Delsarte–Yudin and Cohn–Woo three-point bounds for 54 particles on the sphere S⁴ with the logarithmic repulsion −ln r

N = 54 classical particles lie on the unit sphere in ℝ⁵, and r is the chord between two. The energy E sums −ln r over all 1431 pairs, and E₀ is its minimum.

Bounds are rounded outwards (lower ones down, upper ones up). The percentages that pairs and triples leave or close come from the printed bounds, and shares of the slack are rounded so that they add up.

With t = x·y = 1 − r²/2, a pair has f(t) = −½ ln(2 − 2t). The zonal polynomials of S⁴ are P₁ = t, P₂ = (5t² − 1)/4, P₃ = (7t³ − 3t)/4, P₄ = (21t⁴ − 14t² + 1)/8, P₅ = (33t⁵ − 30t³ + 5t)/8, P₆ = (429t⁶ − 495t⁴ + 135t² − 5)/64, … By the addition theorem, each structure factor S_k = 1 + (1/27) Σ_pairs P_k(t) is a sum of squares. For h = Σ c_k P_k,
E = 1458 c₀ − 27 h(1) + Σ_pairs (f − h) + 27 Σ_(k≥1) c_k S_k,
so E₀ ≥ 1458 c₀ − 27 h(1) if h ≤ f and c₁, c₂, … ≥ 0.

Where should h touch f? The uniform moments are ⟨t^j⟩ = 0, 1/5, 0, 3/35, 0, 1/21, 0, … If S₁ to S_m vanished, a particle's 53 partners would have Σ t^j = 54⟨t^j⟩ − 1 = −1, 49/5, −1, 127/35, −1, 11/7, −1, … up to j = m. Rule m, the Gauss or Radau quadrature for these sums, puts w partners at each root t of a polynomial. As f's derivatives are nonnegative, its Hermite interpolant there is an h ≤ f. Each has c_k ≥ 0, and proves E₀ ≥ 27 Σ w f. The last column is the rule's own 1 + Σ w P_(m+1)(t), which no real configuration can make negative. All entries are calculated from the unrounded t and w.
m | polynomial | t (w) | f(t) | lower bound | S_(m+1)
1 | 53t + 1 | −0.019 (53) | −0.3559 | −509.4 | −12
2 | (t + 1)(65t − 11) | −1 (8.53), 0.169 (44.47) | −0.6931, −0.2539 | −464.5 | −13
3 | 60t² + 5t − 11 | −0.472 (25.1), 0.389 (27.9) | −0.5398, −0.1006 | −441.60 | −4.6
4 | (t + 1)(77t² − 12t − 11) | −1 (2.35), −0.308 (28.68), 0.464 (21.96) | −0.6931, −0.4808, −0.03492 | −437.12 | −4.0
5 | 119t³ + 35t² − 41t − 5 | −0.700 (9.83), −0.115 (26.12), 0.521 (17.05) | −0.6120, −0.4010, 0.02181 | −435.205 | −0.46
6 | (t + 1)(63t³ + 14t² − 21t − 2) | −1 (0.36), −0.656 (10.75), −0.092 (25.29), 0.526 (16.61) | −0.6931, −0.5989, −0.3905, 0.02679 | −435.111 | 2.9
At m = 7, 21t⁴ + 105t³ + 21t² − 35t − 4 has a root outside (−1, 1). Rule 6 has S₈ = 3.6, S₉ = −1.5, S₁₀ = 0.21, S₁₁ = 1.3, S₁₂ = 1.4. Imposing S_k ≥ 0 up to k = 22 gives −435.075.

For an explicit h of degree 5, round the nodes to −0.7, −0.7, −0.1, −0.1, 0.5, 0.5 (doubled where h is tangent). Calculated unrounded and shown to 6 decimals, f's divided differences are
order 0: −0.611888, −0.611888, −0.394229, −0.394229, 0, 0
order 1: 0.294118, 0.362765, 0.454545, 0.657048, 1
order 2: 0.114412, 0.152967, 0.337504, 0.571587
order 3: 0.064258, 0.15378, 0.390138
order 4: 0.074602, 0.196965
order 5: 0.101969
h = −0.611888 + 0.294118(t + 0.7) + 0.114412(t + 0.7)² + 0.064258(t + 0.7)²(t + 0.1) + 0.074602(t + 0.7)²(t + 0.1)² + 0.101969(t + 0.7)²(t + 0.1)²(t − 0.5)
= −0.346679 + 0.497922t + 0.240642t² + 0.181582t³ + 0.186768t⁴ + 0.101969t⁵
= −0.282542 + 0.600022 P₁ + 0.292123 P₂ + 0.156732 P₃ + 0.07115 P₄ + 0.02472 P₅.
Here f − h = (t + 0.7)²(t + 0.1)²(t − 0.5)² f⁽⁶⁾(ξ)/720 ≥ 0, h(1) = 0.8622 and E₀ ≥ −435.23.

Could real particles follow rule 6? Call its shells A, B, C, D. The polynomials ℓ_a = Σ ℓ_ak P_k that are 1 on shell a and 0 on the others are −0.0267 − 0.2 P₁ − 0.3733 P₂ − 1.2 P₃, 0.2826 − 0.2352 P₁ + 1.9738 P₂ + 2.4916 P₃, 0.3765 − 0.6741 P₁ − 2.8546 P₂ − 1.8039 P₃, 0.3676 + 1.1094 P₁ + 1.2541 P₂ + 0.5124 P₃. Sums of their products would be uniform averages, so a pair in shell c, at t, would carry 54 Σ ℓ_ak ℓ_bk P_k(t)/n_k − ℓ_a(1)δ_bc − ℓ_b(1)δ_ac triangles with the other sides a and b, where n_k = 1, 5, 14, 30 counts harmonics. The table uses the unrounded t and ℓ, and takes each triangle on one of its sides.
ab on c | Gram determinant | count
AA on A | −4 | 1.152
AB on A | −2.744 | −2.888
AC on A | −1.192 | 3.172
AD on A | −0.225 | −2.076
BB on A | −1.723 | 7.566
BC on A | −0.56 | −9.61
BD on A | −0.017 | 15.678
CC on A | −0.034 | 28.318
CD on A | −0.188 | 3.406
DD on A | −1.107 | −0.399
BB on B | −0.858 | −0.799
BC on B | 0.051 | 3.327
BD on B | 0.315 | 6.965
CC on B | 0.541 | 13.485
CD on B | 0.347 | 8.796
DD on B | −0.348 | 0.323
CC on C | 0.973 | 9.985
CD on C | 0.715 | 8.167
DD on C | 0.387 | 4.656
DD on D | 0.461 | 8.32
The count is negative for AB on A, AD on A, BC on A, DD on A and BB on B. The count is positive, although a negative determinant forbids the triangle, for AA on A, AC on A, BB on A, BD on A, CC on A, CD on A and DD on B.

For three distinct particles x, y, z let u = x·y, v = x·z, p = y·z − uv and q = (1 − u²)(1 − v²). The zonal polynomials of the azimuths about x become Q₀ = 1, Q₁ = p, Q₂ = (4p² − q)/3, Q₃ = 2p³ − pq, Q₄ = (16p⁴ − 12p²q + q²)/5, Q₅ = (16p⁵ − 16p³q + 3pq²)/3, … Averaged over triples, M_k[i, j] = 52⟨u^i v^j Q_k⟩ + ⟨u^(i+j) (1 − u²)^k⟩ is positive semidefinite, by the same addition theorem, and the Gram determinant requires q ≥ p². A semidefinite program adds this up to total degree D, and interval arithmetic verifies its bound.
D | moments | nearest shells t (w) with w > 0.06, uncertified | lower bound | seconds
12 | 101 | −0.74 (7.2), −0.42 (6.1), −0.21 (5.3), −0.03 (18.3), 0.53 (16.2) | −435.063 | 1.4
14 | 146 | …, −0.28 (9.5), −0.04 (17), 0.18 (1.3), 0.53 (15.5), 0.61 (0.3) | −435.031 | 2.3
16 | 203 | …, −0.39 (5.9), −0.13 (14.7), 0.06 (8.6), 0.39 (0.5), 0.54 (15.3) | −435.003 | 8.4

The best of 1000 numerical descents has, numerically, 13 kinds of site, with t from −0.923 to 0.658. Its verified energy gives −435.003 ≤ E₀ ≤ −434.798. Random positions average −395.64, so the correlation energy (the amount that the upper bound saves) is 39.16. Pairs alone leave 0.71% of the correlation energy. Triples close 4.3% of that at D = 12, 15.9% at D = 14 and 26.0% at D = 16, leaving 0.52%.

At D = 14 the gain over pairs (uncertified) falls to 36% without M₁, 58% without M₂, 45% without M₃ and 88% without M₅. It stays above 95% without any one of q ≥ p², M₀ and M₄. These tests don't cover the other constraints. At D = 16, S₁ to S₁₀ are 0, 0, 0, 0.00013, 0.00024, 0.16, 3.2, 2.0, 0.17, 0.34 in the relaxed optimum (where 0 means under 10⁻⁴) and 0, 0.00019, 0.0024, 0.011, 0.021, 0.41, 3.0, 1.7, 0.27, 0.70 in the trial. On the trial, the certificate's slack comes from penalized triangles (37%), M₅ (17%), M₂ (14%), M₄ (13%), M₃ (11%), M₁ (6%) and smaller terms (2%). No pair's slack can exceed the gap, so interval bounds on it show that a ground state has every r ≥ 0.24.